Stretching zero-point energy of 3-chlorothietane

Consider the 5 bonds to hydrogen of 3-chlorothietane (SMILES ClC1CSC1), in one puckered conformation, leaving out all other motion: 1 is C–H (1.098 Å, a = 1.96 Å⁻¹); 2 and 3 are C–H (1.099 Å, a = 1.94 Å⁻¹); 4 and 5 are C–H (1.100 Å, a = 1.96 Å⁻¹). With Δrᵢ a bond's extension and aᵢ its Morse parameter, let xᵢ = aᵢΔrᵢ ∈ ℝ, pᵢ = −i∂/∂xᵢ and yᵢ = 1 − exp(−xᵢ). Wilson's kinetic matrix and B3LYP/def2-SVP force constants, rounded and without couplings under 0.4%, give symmetric matrices g and f. In cm⁻¹, H = p·gp + y·fy, with

p·gp = 69.7(p₁² + p₄² + p₅²) + 68.2(p₂² + p₃²) − 3.7(p₂p₄ + p₃p₅),
y·fy = 35100y₁² + 35900(y₂² + y₃²) + 34700(y₄² + y₅²) + 390(y₂y₄ + y₃y₅).

Bound its lowest eigenvalue E. All claims are about this model, not about experiment.

Bounds, including any figure marked "at least", are rounded outwards (lower ones down, upper ones up); within lower bounds, ε and d·η/2 are rounded up, and the bonds' energies down, while the full N is shrunk slightly. The percentages below come from the printed numbers.

Uncoupled, each bond would be a Morse oscillator with energy √(gᵢᵢfᵢᵢ) − gᵢᵢ/4, in all 1546.6946 + 2·1547.6800 + 2·1537.7567 = 7717.5680. Since |2gᵢⱼpᵢpⱼ| ≤ ε(gᵢᵢpᵢ² + gⱼⱼpⱼ²) for ε = |gᵢⱼ|/√(gᵢᵢgⱼⱼ), and likewise for f, paying for the cross terms leaves the shares (1, 0.973, 0.973, 0.973, 0.973) of the gᵢᵢ and (1, 0.994, 0.994, 0.994, 0.994) of the fᵢᵢ. So E ≥ 1546.69 + 2·1522.23 + 2·1512.47 = 7616.09, and with one quantum in bond 4 the next level is at least 10539.33.

Completing a square with any vector field F(x) gives p·gp ≥ div F − F·g⁻¹F. Take F = N(y − η) for a matrix N with diagonal d, so that div F = Σdᵢ(1 − yᵢ), and put η = f⁻¹d/2. What remains is a quadratic form, and

E ≥ tr N − d·η/2 whenever f − Nᵀg⁻¹N ⪰ 0.

For N = diag(1564.1, 1547.9, 1547.9, 1538.3, 1538.3) that matrix has the pivots 0.878, 743, 743, 2.72, 2.72, and E ≥ 7736.5 − 84.53. The choice N = √(gf) makes the matrix vanish. Its trace is half the sum of the harmonic frequencies 3084.9, 3084.9, 3128.2, 3154.1, 3154.1, which before their rounding is at least 7803.1261. It has d = (1564.12, 1564.53, 1564.53, 1554.98, 1554.98) and η = (0.0223, 0.0217, 0.0217, 0.0223, 0.0223), whose unrounded values give d·η/2 ≤ 85.9783. A rounded version that passes the test exactly is N = [1564.11, 0, 0, 0, 0; 0, 1564.52, 0, −16.32, 0; 0, 0, 1564.52, 0, −16.32; 0, −16.93, 0, 1554.97, 0; 0, 0, −16.93, 0, 1554.97], which gives 7717.112.

From above, take the product of exp(−bᵢ(1 − mᵢ)xᵢ + bᵢyᵢ), with b = (22.44, 22.94, 22.94, 22.31, 22.31) and means ⟨y⟩ = m = (0.0223, 0.0217, 0.0217, 0.0223, 0.0223). Its energy is 3815.483 (kinetic) + 3816.310 (variances) + 86.154 (m·fm). Ritz's method multiplies it by polynomials in y. Each distance below is to the best opposite bound, 7717.153942 or 7717.153943, relative to the anharmonic correction 85.9783.

method | bound | distance | time
N diagonal | ≥ 7651.97 | 76% | 20 ms
N on bonds that meet (9 entries) | ≥ 7717.1478 | 0.0071% | 20 ms
N full (25 entries) | ≥ 7717.1478 | 0.0071% | 4 ms
degree 0 (1 function) | ≤ 7717.95 | 0.93% | 20 ms
degree 2 (21 functions) | ≤ 7717.166 | 0.014% | 30 ms
degree 4 (126 functions) | ≤ 7717.153954 | 1.4×10⁻⁵% | 40 ms
degree 6 (462 functions) | ≤ 7717.153943 | 1.2×10⁻⁶% | 40 ms

Temple's inequality, with the variance 0.0008551 at degree 6 and the next level's bound 10539.33, gives E ≥ 7717.153942. That beats the full N. So 7717.153942 ≤ E ≤ 7717.153943 for 3-chlorothietane, and the uncoupled value is too high by at least 0.41.

Forcing some entries of N to zero, and maximizing its trace again, shows what the 5 kinds of pair with the largest |NᵢⱼNⱼᵢ| are worth; the loss is the fall in the lower bound. Couplings are relative to the geometric mean of the diagonal, and the correlation of the y's is the Ritz state's.

pairs | bonds | in g | in f | correlation | loss
(2,4) (3,5) | C–H, C–H | −0.027 | 0.006 | −0.016 | 65
(1,2) (1,3) | C–H, C–H | 0 | 0 | 0.000 | <0.3
(1,4) (1,5) | C–H, C–H | 0 | 0 | 0.000 | <0.3
(2,3) | C–H, C–H | 0 | 0 | 0.000 | <0.3
(2,5) (3,4) | C–H, C–H | 0 | 0 | 0.000 | <0.3

For other masses, recalculate the full N, and the Ritz value at degree 6 with b and m adapted to the new g. A deuteron on bond 1 makes g₁₁ = 37.6 and 7309.8614 ≤ E ≤ 7309.8675. A deuteron on bond 2 makes g₂₂ = 36.75 and 7308.6739 ≤ E ≤ 7308.6807. A deuteron on bond 4 makes g₄₄ = 37.6 and 7312.0104 ≤ E ≤ 7312.0172. In this model deuterium therefore prefers bond 2 (C–H), by at least 1.1 cm⁻¹.

Gaps and ratios use the printed bounds unless stated. Intermediate decimals and uncertified values are each rounded from full precision. The final lower bound is from Temple's inequality. The rounded N that is printed proves less.